# A lower bound from separate bonds, with squares for the couplings between them: 8 electrons in 6 orbitals of oxamide with its O6–C4–N5–H9 dihedral at 0°

Oxamide (C₂H₄N₂O₂, SMILES NC(=O)C(N)=O, with its heavy atoms numbered from the left), with its O6–C4–N5–H9 dihedral at 0°. Bond lengths in Å: C4–N5 1.34; C4–O6 1.21. We keep 8 electrons in 6 atom-centred combinations of RHF/6-31G orbitals, and freeze the other 38. They are 1 = sp(C4→O6), 2 = sp(O6→C4), 3 = p(C4), 4 = p(O6), 5 = p(O3), 6 = p(N5). Only the Coulomb integrals (pp|qq) and the larger exchange integrals (pq|pq) are kept, and the mean field of the others is included in h.

H = Σ h_pq E_pq + ½ Σ (pq|rs) (E_pq E_rs − δ_qr E_ps), where E_pq = a†_p↑ a_q↑ + a†_p↓ a_q↓. It is defined by these rounded integrals, in units of 10 millihartree, with h_pq = h_qp and (pq|rs) = (qp|rs) = (rs|pq). Any others are zero.
h11 = −320, h22 = −380, h33 = −293, h44 = −318, h55 = −235, h66 = −252, h12 = −72, h15 = 3, h25 = −2, h34 = −18, h36 = −15, h46 = 3
(11|11) = 81, (11|22) = 61, (11|33) = 64, (11|44) = 46, (11|55) = 21, (11|66) = 32, (22|22) = 113, (22|33) = 44, (22|44) = 81, (22|55) = 17, (22|66) = 24, (33|33) = 66, (33|44) = 37, (33|55) = 22, (33|66) = 34, (44|44) = 80, (44|55) = 15, (44|66) = 22, (55|55) = 74, (55|66) = 20, (66|66) = 68
(13|13) = 8, (24|24) = 9

Proved bounds are rounded outwards, the gaps between them come from the printed numbers, and a number after “at most” is rounded up. Means, estimates and other approximate numbers below are rounded one at a time, so a list of them can miss its exact total in the last digit, and one that shows as zero may just be small. The bounds and gains that are used to compare choices come from unrounded coefficients, so a proof with rounded ones can differ from them. Choices that are combined are tuned again together, so their gains do not simply add.

The aim is to bound the lowest energy E of 8 electrons from below, while solving nothing larger than two orbitals. Write E12 for E_pq with p = 1 and q = 2, n1 = E11, T12 = E12 + E21, d1 = n1 (n1 − 1)/2 for double occupation, and |X|² = X†X.

An exchange integral K = (pq|pq) contributes −½ K n_p n_q − 2K S_p·S_q + K P_pq to H, where S_p is the spin in orbital p and P_pq = (E_pq² + E_qp²)/2 moves a pair. Between fragments, count its first term as part of the Coulomb repulsion.

## Choosing the fragments

Keep together pairs of orbitals that form bonds in the Hartree–Fock state, and give each fragment the number of electrons that it has there, rounded:
A: orbitals 1 and 2, joined by h12 = −72, with two electrons
B: orbitals 3 and 4, joined by h34 = −18, with two electrons
C: orbital 5, with two electrons
F: orbital 6, with two electrons
Solving each bond in the mean field of the rest gives occupations near m = (0.8, 1.2, 0.7, 1.3, 2, 2). The potential that these put on each orbital from the other fragments is (207.8, 212.25, 212.8, 202.6, 112.1, 146.8). Measure each fragment's excess of electrons Q, and each bond's dipole D, from them:
QA = n1 + n2 − 2, QB = n3 + n4 − 2, QC = n5 − 2, QF = n6 − 2
DA = (n1 − n2)/2 + 0.2, DB = (n3 − n4)/2 + 0.3

Then, with the mean field's double counting as the constant,
H = −675.54 + HA + HB + HC + HF + W + 3 T15 − 2 T25 − 15 T36 + 3 T46 − 16 S1·S3 + 8 P13 − 18 S2·S4 + 9 P24
HA = −112.2 n1 − 167.75 n2 + 81 d1 + 113 d2 + 61 n1 n2 − 72 T12
HB = −80.2 n3 − 115.4 n4 + 66 d3 + 80 d4 + 37 n3 n4 − 18 T34
HC = −122.9 n5 + 74 d5
HF = −105.2 n6 + 68 d6
W = 56.625 QA QB + 19 QA QC + 28 QA QF − 9.25 QA DB + 18.5 QB QC + 28 QB QF − 7.25 QB DA + 20 QC QF + 4 QC DA + 7 QC DB + 8 QF DA + 12 QF DB + 46.5 DA DB

## A trial state

Each bond's lowest singlet comes from a 3 × 3 matrix. With the electrons created in the order of their orbitals, up before down, the fragments' states are close to
φA = 31|20⟩ + 44|↑↓⟩ − 44|↓↑⟩ + 50|02⟩, with ⟨HA⟩ ≈ −350.23 and ⟨DA²⟩ ≈ 0.43
φB = 19|20⟩ + 48|↑↓⟩ − 48|↓↑⟩ + 50|02⟩, with ⟨HB⟩ ≈ −184.81 and ⟨DB²⟩ ≈ 0.30
φC = |2⟩, with ⟨HC⟩ ≈ −171.80
φF = |2⟩, with ⟨HF⟩ ≈ −142.40
From the unrounded means, their product Φ has an energy of about −1524.79. Mixing in a little of what the couplings do to it, in amounts that are tuned numerically with the whole of H, gives
ψ = (1 − 0.19 DA DB − 0.03 E15 + 0.01 E25 + 0.35 E36 − 0.14 E46) Φ
and summing exactly over its determinants shows that E ≤ −1536.33.

## A first bound

Each T lies between −2 and 2, so the hops between fragments contribute at least −46. Each P_pq − 2 S_p·S_q is at least −1, as its two parts act on different occupations, so the exchange contributes at least −17. W has only cross terms, and since 2xy ≥ −x² − y², it becomes a sum of squares once enough of each Q² and D² is added. What is added is subtracted from that fragment's Hamiltonian. The amounts are tuned numerically. A Q² costs nothing so long as the fragment still prefers its own number of electrons, but a D² costs its mean value, so the tuning keeps those small.

Completing squares exactly, with the last Q eliminated, confirms that
W + 71.2 QA² + 35.3 QB² + 21.8 QC² + 12.5 QF² + 22.8 DA² + 25.3 DB² ≥ 0.
Subtract from each fragment's Hamiltonian all the terms that were added for it to complete squares, and also μQ, with μ = −24, which changes nothing as the Q add up to zero. Its lowest levels with each number of electrons, rounded down, are then these.

| fragment | 0 | 1 | 2 | 3 | 4 |
| --- | --- | --- | --- | --- | --- |
| A | −333.72 | −317.44 | −360.32 | −327.10 | −359.62 |
| B | −191.48 | −186.30 | −193.64 | −184.56 | −192.68 |
| C | −135.20 | −168.70 | −171.80 | none | none |
| F | −98.00 | −141.70 | −142.40 | none | none |

Adding the lowest of each gives E ≥ −675.54 − 46 − 17 − 360.32 − 193.64 − 171.8 − 142.4 = −1606.7.

The lower bound is at most 70.37 below the upper bound. Evaluating each nonnegative part in ψ shows where that slack lies.

| part | slack |
| --- | --- |
| the bound on the hops | 30.10 |
| the bound on the exchange | 17.00 |
| the quadratic form | 19.20 |
| fragment A, above its lowest level | 0.94 |
| fragment B, above its lowest level | 2.97 |
| fragment C, above its lowest level | 0.00 |
| fragment F, above its lowest level | 0.14 |
| rounding of the total and of the rows above | 0.02 |

## What to improve

The couplings lower the energy from Φ to ψ by only about 11.54, as they act at second order, while this bound pays for them at first order. The cure is to use squares whose large part gives zero on Φ.

For the hops, it may help to use each bond's bonding and antibonding orbitals, which are nearly full and nearly empty unless the bond is stretched. Name them after the bond, with a star for antibonding. Before normalizing, simple ones are
A = (3, 4) and A* = (4, −3) on orbitals 1 and 2, with ⟨nA*⟩ ≈ 0.01 in φA
B = (3, 4) and B* = (4, −3) on orbitals 3 and 4, with ⟨nB*⟩ ≈ 0.07 in φB
Between the normalized orbitals, the hops are
0.2 T(A, 5) + 3.6 T(A*, 5) − 6.6 T(B, 6) − 13.8 T(B*, 6)

With the best coefficients, better squares would gain this much (computed, not proved).

| better squares for | gain |
| --- | --- |
| the hops as they stand | 30.51 |
| the hops in terms of bonding and antibonding orbitals | 29.82 |
| the exchange | 13.78 |
| the dipoles | 15.75 |

Combined with the exchange and the dipoles, the two ways of treating the hops would gain about 57.69 and 56.32 in all, when tuned together. Treat the hops as they stand, the exchange and the dipoles.

Besides rounding, two things can make a proof fall short: its tuning leaves safety margins, and it doesn't split a coupling between two fragments if either unrounded part would be under a fifth of it.

## Squares for the charge transfer

Let [Q > 0] and [Q < 0] project on too many and too few electrons in the fragment of orbital p. Removing an electron from p either starts from Q > 0 or ends at Q < 0, so, summing over spin,
|α a_p [Q > 0] + τ a_q|²/α + |α′ a_p† [Q < 0] − τ a_q†|²/α′ = τ T_pq + α n_p [Q > 0] + (τ²/α) n_q + α′ (2 − n_p) [Q < 0] + (τ²/α′)(2 − n_q).
The terms with α and α′ act only on ionized fragments, whose levels have room to come down. A hop's coefficient can be split into a part τ for each of its ends, to use the room in both fragments. With tuned values, and rounding up,
3 T15 + 17(2 − n5) [QC < 0] + 0.53(2 − n1) ≥ 0
−2 T25 + 8.6(2 − n5) [QC < 0] + 0.47(2 − n2) ≥ 0
−15 T36 + 22.3(2 − n6) [QF < 0] + 10.09(2 − n3) ≥ 0
3 T46 + 2.45(2 − n6) [QF < 0] + 3.68(2 − n4) ≥ 0

## Squares for the exchange

The spin S_p of one orbital in a bond turns the bond's singlet into its triplet. So does the anti-Hermitian spin current S_pq − S_qp, where S_pq = ½ a_p† σ a_q with σ the Pauli matrices. A combination Y of the two annihilates the singlet if, apart from its sign, the current's coefficient is the covalent amplitude divided by the sum of the ionic ones. Rounding that gives
Y1 = S1 − 0.54(S12 − S21)
Y2 = S2 + 0.54(S12 − S21)

For a spin S_r in another fragment, summing over components, |α Y_p + ½ τ S_r|²/α = τ S_p·S_r + α |Y_p|² + (τ²/4α) S_r², and α can grow until an excited level of p's fragment comes down to its ground state. With tuned values, and rounding up,
−16 S1·S3 + 33.1|Y1|² + 1.94 S3² ≥ 0
−18 S2·S4 + 36.7|Y2|² + 2.21 S4² ≥ 0

Removing a pair from orbital p, with b_p = a_p↓ a_p↑, either starts from Q > 0 in its fragment or ends at Q < −1. With brackets for the projectors on these, and e_p = 1 − n_p + d_p for an empty orbital, the squares |α b_p [Q > 0] + τ b_q|²/α + |α′ b_p† [Q < −1] + τ b_q†|²/α′ give, after rounding up,
8 P13 + 17.3 d1 [QA > 0] + 3.7 d3 + 187 e1 [QA < −1] + 0.35 e3 ≥ 0
9 P24 + 33.6 d2 [QA > 0] + 2.42 d4 + 16.1 e2 [QA < −1] + 5.04 e4 ≥ 0

## Squares for the dispersion

Give half of each product of two dipoles to each of its bonds. The terms of W with a dipole are then Σ D V, where the fields are
VA = −7.25 QB + 4 QC + 8 QF + 23.25 DB
VB = −9.25 QA + 7 QC + 12 QF + 23.25 DA
D doesn't vanish on a bond's state φ, but the anti-Hermitian current E_pq − E_qp excites φ in nearly the same way. So R = D + y (E_pq − E_qp) nearly annihilates it, when y minimizes the length of Rφ:
RA = DA − 0.44(E12 − E21), with ⟨|RA|²⟩ ≈ 0.001 in φA
RB = DB − 0.33(E34 − E43), with ⟨|RB|²⟩ ≈ 0.013 in φB
The current drops out of the cross term of the square w |R + V/2w|² = w |R|² + D V + V²/4w, because it commutes with V. That replaces D V by −V²/4w, a polarization energy, and subtracts w |R|² from the bond's Hamiltonian. So w can grow until that brings one of the bond's other levels down to φ. Tuning all the coefficients together gives w = 84.2 for A and w = 30.7 for B. What is left of W is its terms with two Q, which we call W′.

## The improved bound

Completing squares exactly, with the last Q eliminated, confirms that
W′ − VA²/336.8 − VB²/122.8 + 35.9 QA² + 24.6 QB² + 21.9 QC² + 12.1 QF² + 5.8 DA² + 3.1 DB² ≥ 0.
Subtract from each fragment's Hamiltonian all the terms that were added for it to complete squares, and also μQ, with μ = 0, which changes nothing as the Q add up to zero. Its lowest levels with each number of electrons, rounded down, are then these.

| fragment | 0 | 1 | 2 | 3 | 4 |
| --- | --- | --- | --- | --- | --- |
| A | −352.30 | −274.23 | −353.83 | −353.33 | −320.00 |
| B | −134.38 | −173.67 | −205.99 | −205.74 | −204.77 |
| C | −138.80 | −170.40 | −171.80 | none | none |
| F | −97.90 | −142.05 | −142.40 | none | none |

Adding the lowest of each gives E ≥ −675.54 − 353.83 − 205.99 − 171.8 − 142.4 = −1549.56.

The lower bound is at most 13.23 below the upper bound. Evaluating each nonnegative part in ψ shows where that slack lies.

| part | slack |
| --- | --- |
| the squares for T15 | 0.45 |
| the squares for T25 | 0.27 |
| the squares for T36 | 2.51 |
| the squares for T46 | 0.94 |
| the squares for S1·S3 | 0.91 |
| the squares for P13 | 0.55 |
| the squares for S2·S4 | 0.96 |
| the squares for P24 | 1.17 |
| the square with RA | 0.25 |
| the square with RB | 1.60 |
| the quadratic form | 2.57 |
| fragment A, above its lowest level | 0.09 |
| fragment B, above its lowest level | 0.90 |
| fragment C, above its lowest level | 0.00 |
| fragment F, above its lowest level | 0.07 |
| rounding of the total and of the rows above | −0.01 |

## Result

So −1549.56 ≤ E ≤ −1536.33 is proved for this Hamiltonian. The window is 13.23 wide (about 132 millihartree). Diagonalizing in floating point gives E ≈ −1538.10, which isn't part of the proof.

# The same method for one C=O bond and two lone pairs of oxamide with its O6–C4–N5–H9 dihedral at 60°

Oxamide (C₂H₄N₂O₂, SMILES NC(=O)C(N)=O, with its heavy atoms numbered from the left), turned about its C4–N5 bond so that the dihedral O6–C4–N5–H9 is 60° (from 0°). Bond lengths in Å: C4–O6 1.21. We keep 8 electrons in 6 atom-centred combinations of RHF/6-31G orbitals, and freeze the other 38. They are 1 = sp(C4→O6), 2 = sp(O6→C4), 3 = p(C4), 4 = p(O6), 5 = p(O3), 6 = p(N5). Only the Coulomb integrals (pp|qq) and the larger exchange integrals (pq|pq) are kept, and the mean field of the others is included in h. Off-diagonal elements of h that are smaller than 20 millihartree are dropped.

H = Σ h_pq E_pq + ½ Σ (pq|rs) (E_pq E_rs − δ_qr E_ps), where E_pq = a†_p↑ a_q↑ + a†_p↓ a_q↓. It is defined by these rounded integrals, in units of 10 millihartree, with h_pq = h_qp and (pq|rs) = (qp|rs) = (rs|pq). Any others are zero.
h11 = −318, h22 = −378, h33 = −290, h44 = −315, h55 = −237, h66 = −257, h12 = −72, h15 = 4, h16 = 10, h25 = −2, h26 = −5, h34 = −18, h36 = −8, h46 = 2
(11|11) = 80, (11|22) = 61, (11|33) = 63, (11|44) = 46, (11|55) = 21, (11|66) = 32, (22|22) = 113, (22|33) = 44, (22|44) = 81, (22|55) = 17, (22|66) = 25, (33|33) = 64, (33|44) = 37, (33|55) = 22, (33|66) = 34, (44|44) = 80, (44|55) = 15, (44|66) = 22, (55|55) = 74, (55|66) = 21, (66|66) = 67
(13|13) = 8, (24|24) = 9

The aim is to bound the lowest energy E of 8 electrons from below, while solving nothing larger than two orbitals.

## Choosing the fragments

Keep together pairs of orbitals that form bonds in the Hartree–Fock state, and give each fragment the number of electrons that it has there, rounded:
A: orbitals 1 and 2, joined by h12 = −72, with two electrons
B: orbitals 3 and 4, joined by h34 = −18, with two electrons
C: orbital 5, with two electrons
F: orbital 6, with two electrons
Solving each bond in the mean field of the rest gives occupations near m = (0.8, 1.2, 0.7, 1.3, 2, 2). The potential that these put on each orbital from the other fragments is (207.1, 214.25, 212, 202.6, 114.1, 150). Measure each fragment's excess of electrons Q, and each bond's dipole D, from them:
QA = n1 + n2 − 2, QB = n3 + n4 − 2, QC = n5 − 2, QF = n6 − 2
DA = (n1 − n2)/2 + 0.2, DB = (n3 − n4)/2 + 0.3

Then, with the mean field's double counting as the constant,
H = −681.38 + HA + HB + HC + HF + W + 4 T15 + 10 T16 − 2 T25 − 5 T26 − 8 T36 + 2 T46 − 16 S1·S3 + 8 P13 − 18 S2·S4 + 9 P24
HA = −110.9 n1 − 163.75 n2 + 80 d1 + 113 d2 + 61 n1 n2 − 72 T12
HB = −78 n3 − 112.4 n4 + 64 d3 + 80 d4 + 37 n3 n4 − 18 T34
HC = −122.9 n5 + 74 d5
HF = −107 n6 + 67 d6
W = 56.375 QA QB + 19 QA QC + 28.5 QA QF − 9.75 QA DB + 18.5 QB QC + 28 QB QF − 7.75 QB DA + 21 QC QF + 4 QC DA + 7 QC DB + 7 QF DA + 12 QF DB + 45.5 DA DB

## A trial state

Each bond's lowest singlet comes from a 3 × 3 matrix. With the electrons created in the order of their orbitals, up before down, the fragments' states are close to
φA = 32|20⟩ + 45|↑↓⟩ − 45|↓↑⟩ + 50|02⟩, with ⟨HA⟩ ≈ −344.53 and ⟨DA²⟩ ≈ 0.43
φB = 20|20⟩ + 48|↑↓⟩ − 48|↓↑⟩ + 50|02⟩, with ⟨HB⟩ ≈ −179.49 and ⟨DB²⟩ ≈ 0.31
φC = |2⟩, with ⟨HC⟩ ≈ −171.80
φF = |2⟩, with ⟨HF⟩ ≈ −147.00
From the unrounded means, their product Φ has an energy of about −1524.19. Mixing in a little of what the couplings do to it, in amounts that are tuned numerically with the whole of H, gives
ψ = (1 − 0.19 DA DB − 0.03 E15 − 0.11 E16 + 0.02 E25 + 0.05 E26 + 0.19 E36 − 0.08 E46) Φ
and summing exactly over its determinants shows that E ≤ −1531.26.

## A first bound

Each T lies between −2 and 2, so the hops between fragments contribute at least −62. Each P_pq − 2 S_p·S_q is at least −1, as its two parts act on different occupations, so the exchange contributes at least −17.

Completing squares exactly, with the last Q eliminated, confirms that
W + 71.1 QA² + 35.1 QB² + 26.3 QC² + 17.4 QF² + 22.4 DA² + 24.9 DB² ≥ 0.
Subtract from each fragment's Hamiltonian all the terms that were added for it to complete squares, and also μQ, with μ = −22, which changes nothing as the Q add up to zero. Its lowest levels with each number of electrons, rounded down, are then these.

| fragment | 0 | 1 | 2 | 3 | 4 |
| --- | --- | --- | --- | --- | --- |
| A | −329.30 | −312.20 | −354.51 | −321.28 | −353.60 |
| B | −186.65 | −181.23 | −188.30 | −179.25 | −187.45 |
| C | −149.20 | −171.20 | −171.80 | none | none |
| F | −113.60 | −146.40 | −147.00 | none | none |

Adding the lowest of each gives E ≥ −681.38 − 62 − 17 − 354.51 − 188.3 − 171.8 − 147 = −1621.99.

The lower bound is at most 90.73 below the upper bound.

| part | slack |
| --- | --- |
| the bound on the hops | 51.53 |
| the bound on the exchange | 17.00 |
| the quadratic form | 18.31 |
| fragment A, above its lowest level | 1.96 |
| fragment B, above its lowest level | 1.87 |
| fragment C, above its lowest level | 0.00 |
| fragment F, above its lowest level | 0.06 |

## What to improve

The couplings lower the energy from Φ to ψ by only about 7.07, as they act at second order, while this bound pays for them at first order.

For the hops, it may help to use each bond's bonding and antibonding orbitals, which are nearly full and nearly empty unless the bond is stretched. Before normalizing, simple ones are
A = (3, 4) and A* = (4, −3) on orbitals 1 and 2, with ⟨nA*⟩ ≈ 0.01 in φA
B = (3, 4) and B* = (4, −3) on orbitals 3 and 4, with ⟨nB*⟩ ≈ 0.06 in φB
Between the normalized orbitals, the hops are
0.8 T(A, 5) + 4.4 T(A*, 5) + 2 T(A, 6) + 11 T(A*, 6) − 3.2 T(B, 6) − 7.6 T(B*, 6)

With the best coefficients, better squares would gain this much (computed, not proved).

| better squares for | gain |
| --- | --- |
| the hops as they stand | 44.00 |
| the hops in terms of bonding and antibonding orbitals | 48.21 |
| the exchange | 13.51 |
| the dipoles | 15.88 |

Combined with the exchange and the dipoles, the two ways of treating the hops would gain about 67.89 and 72.43 in all, when tuned together. Treat the hops in terms of bonding and antibonding orbitals, the exchange and the dipoles.

## Squares for the hops that Pauli's principle blocks

A hop τ T between two nearly full orbitals p and q can hardly act. Summing over spin, |α a_p† − τ a_q†|²/α = τ T_pq + α (2 − n_p) + (τ²/α)(2 − n_q), in which both new terms nearly vanish on Φ. Between two nearly empty orbitals, use |α a_p + τ a_q|²/α in the same way. With α tuned, and rounding up,
0.8 T(A, 5) + (2 − nA) + 0.64(2 − n5) ≥ 0
2 T(A, 6) + 5.7(2 − nA) + 0.71(2 − n6) ≥ 0
−3.2 T(B, 6) + 5.42(2 − nB) + 1.89(2 − n6) ≥ 0

## Squares for the charge transfer

With tuned values, and rounding up,
4.4 T(A*, 5) + 21(2 − n5) [QC < 0] + 0.93(2 − nA*) ≥ 0
11 T(A*, 6) + 29.5 nA* [QA > 0] + 4.11 n6 + 35.7(2 − nA*) [QA < 0] + 3.39(2 − n6) ≥ 0
−7.6 T(B*, 6) + 16.4(2 − n6) [QF < 0] + 3.53(2 − nB*) ≥ 0

## Squares for the exchange

The spin S_p of one orbital in a bond turns the bond's singlet into its triplet. So does the anti-Hermitian spin current S_pq − S_qp, where S_pq = ½ a_p† σ a_q with σ the Pauli matrices. A combination Y of the two annihilates the singlet if, apart from its sign, the current's coefficient is the covalent amplitude divided by the sum of the ionic ones. Rounding that gives
Y1 = S1 − 0.55(S12 − S21)
Y2 = S2 + 0.55(S12 − S21)

With tuned values, and rounding up,
−16 S1·S3 + 31.1|Y1|² + 2.06 S3² ≥ 0
−18 S2·S4 + 24.1|Y2|² + 3.37 S4² ≥ 0

Removing a pair from orbital p, with b_p = a_p↓ a_p↑, either starts from Q > 0 in its fragment or ends at Q < −1. With brackets for the projectors on these, and e_p = 1 − n_p + d_p for an empty orbital, the squares |α b_p [Q > 0] + τ b_q|²/α + |α′ b_p† [Q < −1] + τ b_q†|²/α′ give
8 P13 + 9.84 d1 [QA > 0] + 6.51 d3 + 85 e1 [QA < −1] + 0.76 e3 ≥ 0
9 P24 + 18.2 d2 [QA > 0] + 4.46 d4 + 23 e2 [QA < −1] + 3.53 e4 ≥ 0

## Squares for the dispersion

The terms of W with a dipole are then Σ D V, where the fields are
VA = −7.75 QB + 4 QC + 7 QF + 22.75 DB
VB = −9.75 QA + 7 QC + 12 QF + 22.75 DA
D doesn't vanish on a bond's state φ, but the anti-Hermitian current E_pq − E_qp excites φ in nearly the same way. So R = D + y (E_pq − E_qp) nearly annihilates it, when y minimizes the length of Rφ:
RA = DA − 0.44(E12 − E21), with ⟨|RA|²⟩ ≈ 0.001 in φA
RB = DB − 0.33(E34 − E43), with ⟨|RB|²⟩ ≈ 0.011 in φB
Tuning all the coefficients together gives w = 59 for A and w = 34.5 for B.

## The improved bound

Completing squares exactly, with the last Q eliminated, confirms that
W′ − VA²/236 − VB²/138 + 32.5 QA² + 26.8 QB² + 16.9 QC² + 11.7 QF² + 5.9 DA² + 3.2 DB² ≥ 0.
Subtract from each fragment's Hamiltonian all the terms that were added for it to complete squares, and also μQ, with μ = −10, which changes nothing as the Q add up to zero. Its lowest levels with each number of electrons, rounded down, are then these.

| fragment | 0 | 1 | 2 | 3 | 4 |
| --- | --- | --- | --- | --- | --- |
| A | −347.26 | −348.81 | −349.05 | −347.98 | −311.94 |
| B | −152.79 | −173.60 | −192.83 | −191.88 | −190.37 |
| C | −130.88 | −171.44 | −171.80 | none | none |
| F | −111.58 | −155.20 | −155.22 | none | none |

Adding the lowest of each gives E ≥ −681.38 − 349.05 − 192.83 − 171.8 − 155.22 = −1550.28.

The lower bound is at most 19.02 below the upper bound.

| part | slack |
| --- | --- |
| the squares for T(A, 5) | 0.02 |
| the squares for T(A*, 5) | 1.31 |
| the squares for T(A, 6) | 0.18 |
| the squares for T(A*, 6) | 4.34 |
| the squares for T(B, 6) | 0.48 |
| the squares for T(B*, 6) | 2.84 |
| the squares for S1·S3 | 1.17 |
| the squares for P13 | 0.85 |
| the squares for S2·S4 | 1.60 |
| the squares for P24 | 2.04 |
| the square with RA | 0.16 |
| the square with RB | 1.23 |
| the quadratic form | 2.24 |
| fragment A, above its lowest level | 0.31 |
| fragment B, above its lowest level | 0.26 |
| fragment C, above its lowest level | 0.00 |
| fragment F, above its lowest level | 0.00 |
| rounding of the total and of the rows above | −0.01 |

## Result

So −1550.28 ≤ E ≤ −1531.26 is proved for this Hamiltonian. The window is 19.02 wide (about 190 millihartree). Diagonalizing in floating point gives E ≈ −1532.16, which isn't part of the proof.